The quantum defect of the 1s nf series around a charge 2 with an inner particle of mass 9 and charge −1

In atomic units and in the continuum, with a fixed centre, H = p₁²/18 + p₂²/2 − 2/r₁ − 2/r₂ + 1/r₁₂. Write its levels with L = 3 and odd parity as −18 + εₙ, for n = 4, 5, …, and bound εₙ.

Final and intermediate bounds are rounded outwards (lower ones down, upper ones up), with their coefficients rounded in the safe direction. Gaps come from the printed bounds.

1. Projection. Let P put particle 1 in e^(−18r), at −18. States orthogonal to P lie above −9/2 − 2 = −13/2 even without repulsion. As ⟨r₁²⟩ = 1/108 ≤ 0.0963², Pr₁₂P ≤ √(r² + 0.0963²)P, with r = r₂. By Cauchy–Schwarz 1/r₁₂ ≥ P(Pr₁₂P)⁻¹P, so the εₙ lie above the f levels of V = −2/r + 1/√(r² + 0.0963²).

2. Tangents. With y = r/0.0963, the repulsion is 0.0963f(y)/r², where f = y²/√(1 + y²). Its slope y(y² + 2)/(1 + y²)^(3/2) rises until y = √2 and then stays above 1, so f lies above its tangents of slope at most 1, whose coefficients are rounded down here. Each gives a Coulomb potential with a 1/r² term, which is solved by lowering ℓ and n by some δ. The rows include the best of six tangents tried.
At y = 8/15, the line 0.836y − 0.196 gives V ≥ −1.164/r − 0.0189/r², δ = 3.5 − √(3.5² − 0.0378) ≤ 0.00541 and ε₄ ≥ −1.164²/(2·3.99459²) ≥ −0.042456.
At y = 3/4, the line 0.984y − 0.288 gives V ≥ −1.016/r − 0.0278/r², δ = 3.5 − √(3.5² − 0.0556) ≤ 0.00796 and ε₄ ≥ −1.016²/(2·3.99204²) ≥ −0.032387.
At y² = (√5 − 1)/2, the line y − 0.301 gives V ≥ −1/r − 0.0290/r², δ = 3.5 − √(3.5² − 0.058) ≤ 0.00830 and ε₄ ≥ −1²/(2·3.9917²) ≥ −0.031381.

3. Trial states. The cloud of e^(−18r) has the potential 1/r − (18 + 1/r)e^(−36r) < 1/r. So outer orbitals of charge 1 give εₙ ≤ −1/(2n²), by min–max. In particular ε₄ ≤ −1/32 = −0.03125.

Result: −0.031381 ≤ ε₄ ≤ −0.03125. Relative to the fully screened binding energy, 1/32, the gaps are 35.9% (slope 0.836), 3.6% (slope 0.984) and 0.42% (slope 1). Higher up, with the best of these lines each time:
−0.020067 ≤ −1²/(2·4.9917²) ≤ ε₅ ≤ −1/50 = −0.02
−0.013928 ≤ −1²/(2·5.9917²) ≤ ε₆ ≤ −1/72 ≤ −0.013888
−0.007829 ≤ −1²/(2·7.9917²) ≤ ε₈ ≤ −1/128 ≤ −0.007812
−0.0012511 ≤ −1²/(2·19.9917²) ≤ ε₂₀ ≤ −1/800 = −0.00125
Every member's quantum defect lies between 0 and 0.00830.

Second case. With a fixed centre, H = p₁²/18 + p₂²/2 − 3/r₁ − 3/r₂ + 1/r₁₂. Write its levels with L = 3 and odd parity as −81/2 + εₙ, for n = 4, 5, …, and bound εₙ.

1. Projection. Let P put particle 1 in e^(−27r), at −81/2. States orthogonal to P lie above −81/8 − 9/2 = −117/8 even without repulsion. As ⟨r₁²⟩ = 1/243 ≤ 0.0642², Pr₁₂P ≤ √(r² + 0.0642²)P, with r = r₂. By Cauchy–Schwarz 1/r₁₂ ≥ P(Pr₁₂P)⁻¹P, so the εₙ lie above the f levels of V = −3/r + 1/√(r² + 0.0642²).

2. Tangents. With y = r/0.0642, the repulsion is 0.0642f(y)/r², where f = y²/√(1 + y²).
At y = 8/15, the line 0.836y − 0.196 gives V ≥ −2.164/r − 0.0126/r², δ = 3.5 − √(3.5² − 0.0252) ≤ 0.00361 and ε₄ ≥ −2.164²/(2·3.99639²) ≥ −0.146606.
At y = 3/4, the line 0.984y − 0.288 gives V ≥ −2.016/r − 0.0185/r², δ = 3.5 − √(3.5² − 0.037) ≤ 0.00529 and ε₄ ≥ −2.016²/(2·3.99471²) ≥ −0.127345.
At y² = (√5 − 1)/2, the line y − 0.301 gives V ≥ −2/r − 0.0194/r², δ = 3.5 − √(3.5² − 0.0388) ≤ 0.00555 and ε₄ ≥ −2²/(2·3.99445²) ≥ −0.125348.

3. Trial states. The cloud of e^(−27r) has the potential 1/r − (27 + 1/r)e^(−54r) < 1/r. So outer orbitals of charge 2 give εₙ ≤ −2/n², by min–max. In particular ε₄ ≤ −1/8 = −0.125.

Result: −0.125348 ≤ ε₄ ≤ −0.125. Relative to the fully screened binding energy, 1/8, the gaps are 17.3% (slope 0.836), 1.9% (slope 0.984) and 0.28% (slope 1). Higher up, with the best of these lines each time:
−0.08018 ≤ −2²/(2·4.99445²) ≤ ε₅ ≤ −2/25 = −0.08
−0.05566 ≤ −2²/(2·5.99445²) ≤ ε₆ ≤ −1/18 ≤ −0.05555
−0.031294 ≤ −2²/(2·7.99445²) ≤ ε₈ ≤ −1/32 = −0.03125
−0.0050028 ≤ −2²/(2·19.99445²) ≤ ε₂₀ ≤ −1/200 = −0.005
Every member's quantum defect lies between 0 and 0.00555.

Third case. With a fixed centre, H = p₁²/18 + p₂²/2 − 4/r₁ − 4/r₂ + 1/r₁₂. Write its levels with L = 3 and odd parity as −72 + εₙ, for n = 4, 5, …, and bound εₙ.

1. Projection. Let P put particle 1 in e^(−36r), at −72. States orthogonal to P lie above −18 − 8 = −26 even without repulsion. As ⟨r₁²⟩ = 1/432 ≤ 0.0482², Pr₁₂P ≤ √(r² + 0.0482²)P, with r = r₂. By Cauchy–Schwarz 1/r₁₂ ≥ P(Pr₁₂P)⁻¹P, so the εₙ lie above the f levels of V = −4/r + 1/√(r² + 0.0482²).

2. Tangents. With y = r/0.0482, the repulsion is 0.0482f(y)/r², where f = y²/√(1 + y²).
At y = 8/15, the line 0.836y − 0.196 gives V ≥ −3.164/r − 0.00945/r², δ = 3.5 − √(3.5² − 0.0189) ≤ 0.00271 and ε₄ ≥ −3.164²/(2·3.99729²) ≥ −0.313265.
At y = 3/4, the line 0.984y − 0.288 gives V ≥ −3.016/r − 0.0139/r², δ = 3.5 − √(3.5² − 0.0278) ≤ 0.00398 and ε₄ ≥ −3.016²/(2·3.99602²) ≥ −0.284825.
At y² = (√5 − 1)/2, the line y − 0.301 gives V ≥ −3/r − 0.0146/r², δ = 3.5 − √(3.5² − 0.0292) ≤ 0.00418 and ε₄ ≥ −3²/(2·3.99582²) ≥ −0.281839.

3. Trial states. The cloud of e^(−36r) has the potential 1/r − (36 + 1/r)e^(−72r) < 1/r. So outer orbitals of charge 3 give εₙ ≤ −9/(2n²), by min–max. In particular ε₄ ≤ −9/32 = −0.28125.

Result: −0.281839 ≤ ε₄ ≤ −0.28125. Relative to the fully screened binding energy, 9/32, the gaps are 11.4% (slope 0.836), 1.3% (slope 0.984) and 0.21% (slope 1). Higher up, with the best of these lines each time:
−0.18031 ≤ −3²/(2·4.99582²) ≤ ε₅ ≤ −9/50 = −0.18
−0.12518 ≤ −3²/(2·5.99582²) ≤ ε₆ ≤ −1/8 = −0.125
−0.070387 ≤ −3²/(2·7.99582²) ≤ ε₈ ≤ −9/128 ≤ −0.070312
−0.0112548 ≤ −3²/(2·19.99582²) ≤ ε₂₀ ≤ −9/800 = −0.01125
Every member's quantum defect lies between 0 and 0.00418.